The monomer–dimer gas on a two-dimensional net with coordination 2, 3 and 4

The infinite net has sites A to E in each cell (r₁,r₂). The bonds are A–B, A–E, A–E(0,−1), B–C, C–C(0,1), C–D, D–D(0,1), D–E(−1,0) and their translates, where a bare letter means cell 0. Dimers cover bonds, no two sharing a site, with activity z = 1. Bound the pressure p = lim (ln Z)/N per site.

Bounds are rounded outwards (lower ones down, upper ones up). Gaps and percentages come from the printed numbers.

By Heilmann–Lieb the matching polynomial's roots are real, with squares x ≤ 4(4 − 1) = 12. So p is the mean of g(x) = ½ ln(1 + x), whose derivatives alternate in sign. By Godsil, ⟨xᵏ⟩ counts closed walks of length 2k on the tree of self-avoiding paths.

From A, the paths of 1, 2, … steps number 3, 5, 13, 33, 82, and the closed walks of 2, 4, … steps 3, 3² + 1 + 2×2 = 14, 3³ + 2×3×5 + 1² + 2×2² + 13 = 79, then 504 and 3521.
From B, the paths of 1, 2, … steps number 2, 5, 13, 32, 74, and the closed walks of 2, 4, … steps 2, 2² + 2 + 3 = 9, 2³ + 2×2×5 + 2² + 3² + 13 = 54, then 377 and 2882.
From C, the paths of 1, 2, … steps number 4, 10, 24, 54, 120, and the closed walks of 2, 4, … steps 4, 4² + 1 + 3×3 = 26, 4³ + 2×4×10 + 1² + 3×3² + 24 = 196, then 1588 and 13416.
From D, the paths of 1, 2, … steps number 4, 11, 27, 56, 116, and the closed walks of 2, 4, … steps 4, 4² + 3×3 + 2 = 27, 4³ + 2×4×11 + 3×3² + 2² + 27 = 210, then 1739 and 14908.
From E, the paths of 1, 2, … steps number 3, 7, 15, 39, 88, and the closed walks of 2, 4, … steps 3, 3² + 2×2 + 3 = 16, 3³ + 2×3×7 + 2×2² + 3² + 15 = 101, then 708 and 5349.
With one ring of 4 bonds per cell, the mean first departs from that on the tree of all non-reversing paths at k = 4: 4924/5 − 8×1/5 = 4916/5.

For k = 0, 1, …, the moments mₖ = ⟨xᵏ⟩ begin 1, 16/5, 92/5, 128, 4916/5, 40076/5, 339488/5, 2951468/5. The means of (12 − x)xᵏ begin 44/5, 20, 464/5, 2764/5, 18916/5, 141424/5.

A Gauss, Radau or Lobatto rule replaces the spectrum by a few weighted nodes with the same moments up to order K, fixing none, one or both ends of x's range as nodes. The others are the roots of a polynomial that is orthogonal under the weight which vanishes at those ends. The rule integrates a Hermite interpolant of g, whose remainder has one sign, so rules with a node at 0 give lower bounds and the others upper bounds.
K = 1: Lobatto gives (11/15) g(0) + (4/15) g(12), so p ≥ 0.341.
   Gauss gives g(16/5), so p ≤ 0.718.
K = 2: Radau gives (51/115) g(0) + (64/115) g(23/4), so p ≥ 0.531.
   Radau gives (484/535) g(25/11) + (51/535) g(12) ≈ 0.5363 + 0.1223, so p ≤ 0.659.
K = 3: Lobatto gives (217/580) g(0) + 0.5856 g(116/25) + (37/920) g(12) ≈ 0 + 0.5065 + 0.0516, so p ≥ 0.558.
   Gauss, from the roots of 17x² − 144x + 148, gives 0.6704 g((72 − 2√667)/17) + 0.32963 g((72 + 2√667)/17) ≈ 0.2638 + 0.3483, so p ≤ 0.613.
K = 4: Radau, from the roots of 37x² − 412x + 889, gives 0.2828 g(0) + 0.5088 g(2.927) + 0.2084 g(8.208) ≈ 0 + 0.348 + 0.231, so p ≥ 0.579.
   Radau, from the roots of 217x² − 1567x + 1273, gives 0.5962 g(0.9329) + 0.3855 g(6.288) + 0.01833 g(12) ≈ 0.196 + 0.383 + 0.024, so p ≤ 0.603.
K = 5: Lobatto, from the roots of 3819x² − 38069x + 71083, gives 0.2562 g(0) + 0.4808 g(2.488) + 0.2550 g(7.480) + 0.008033 g(12) ≈ 0 + 0.300 + 0.273 + 0.010, so p ≥ 0.583.
   Gauss, from the roots of 1257x³ − 17027x² + 55869x − 26380, gives 0.4643 g(0.5656) + 0.3882 g(4.250) + 0.1475 g(8.730) ≈ 0.104 + 0.322 + 0.168, so p ≤ 0.594.
K = 6: Radau, from the roots of 19785x³ − 315051x² + 1403261x − 1545652, gives 0.2068 g(0) + 0.38792 g(1.6483) + 0.290726 g(5.25307) + 0.114536 g(9.02233) ≈ 0 + 0.18890 + 0.26646 + 0.13199, so p ≥ 0.5873.
   Radau, from the roots of 34149x³ − 428082x² + 1268726x − 514327, gives 0.42954 g(0.48022) + 0.3878 g(3.798) + 0.179375 g(8.25717) + 0.003309 g(12) ≈ 0.08423 + 0.30407 + 0.19959 + 0.00424, so p ≤ 0.5922.

Gaps are relative to the last row's midpoint, p ≈ 0.589, and some odd K are skipped.
K | p ≥ | p ≤ | gap/p
6 | 0.5873 | 0.5922 | 0.83%
7 | 0.5880 | 0.5903 | 0.39%
8 | 0.5888 | 0.5899 | 0.19%
10 | 0.58917 | 0.58943 | 0.044%
12 | 0.589258 | 0.589317 | 0.010%
14 | 0.589277 | 0.589292 | 0.0025%
16 | 0.5892823 | 0.5892860 | 0.00063%
These rules and 16 exact moments took 0.6 s. The Mayer series begins 8/5 − 23/5 + 64/3 − 1229/10 ≈ −104.6, with growing terms. Over a range of z, K = 8 gives:
z | p ≥ | p ≤
1/4 | 0.256463 | 0.256470
1/2 | 0.40187 | 0.40199
1 | 0.5888 | 0.5899
2 | 0.8115 | 0.8171
4 | 1.061 | 1.080
10 | 1.416 | 1.470

The covered share of the sites is ρ = ⟨zx/(1 + zx)⟩. Its derivatives in x alternate too, and the rules without the top node are Padé approximants. These are the first few.
ρ ≤ 16z/(5 + 16z) ≤ 0.7620
ρ ≥ 64z/(20 + 115z) ≥ 0.4740
ρ ≤ (272z + 740z²)/(85 + 720z + 740z²) ≤ 0.6551
ρ ≥ (592z + 3188z²)/(185 + 2060z + 4445z²) ≥ 0.5650
ρ ≤ (20112z + 156788z² + 131900z³)/(6285 + 85135z + 279345z² + 131900z³) ≤ 0.6144
K = 16 gives 0.597399 ≤ ρ ≤ 0.597437. The Bethe approximation, which ignores rings, gives p ≈ 0.589240, and that lies 0.0072% of p below the lower bound.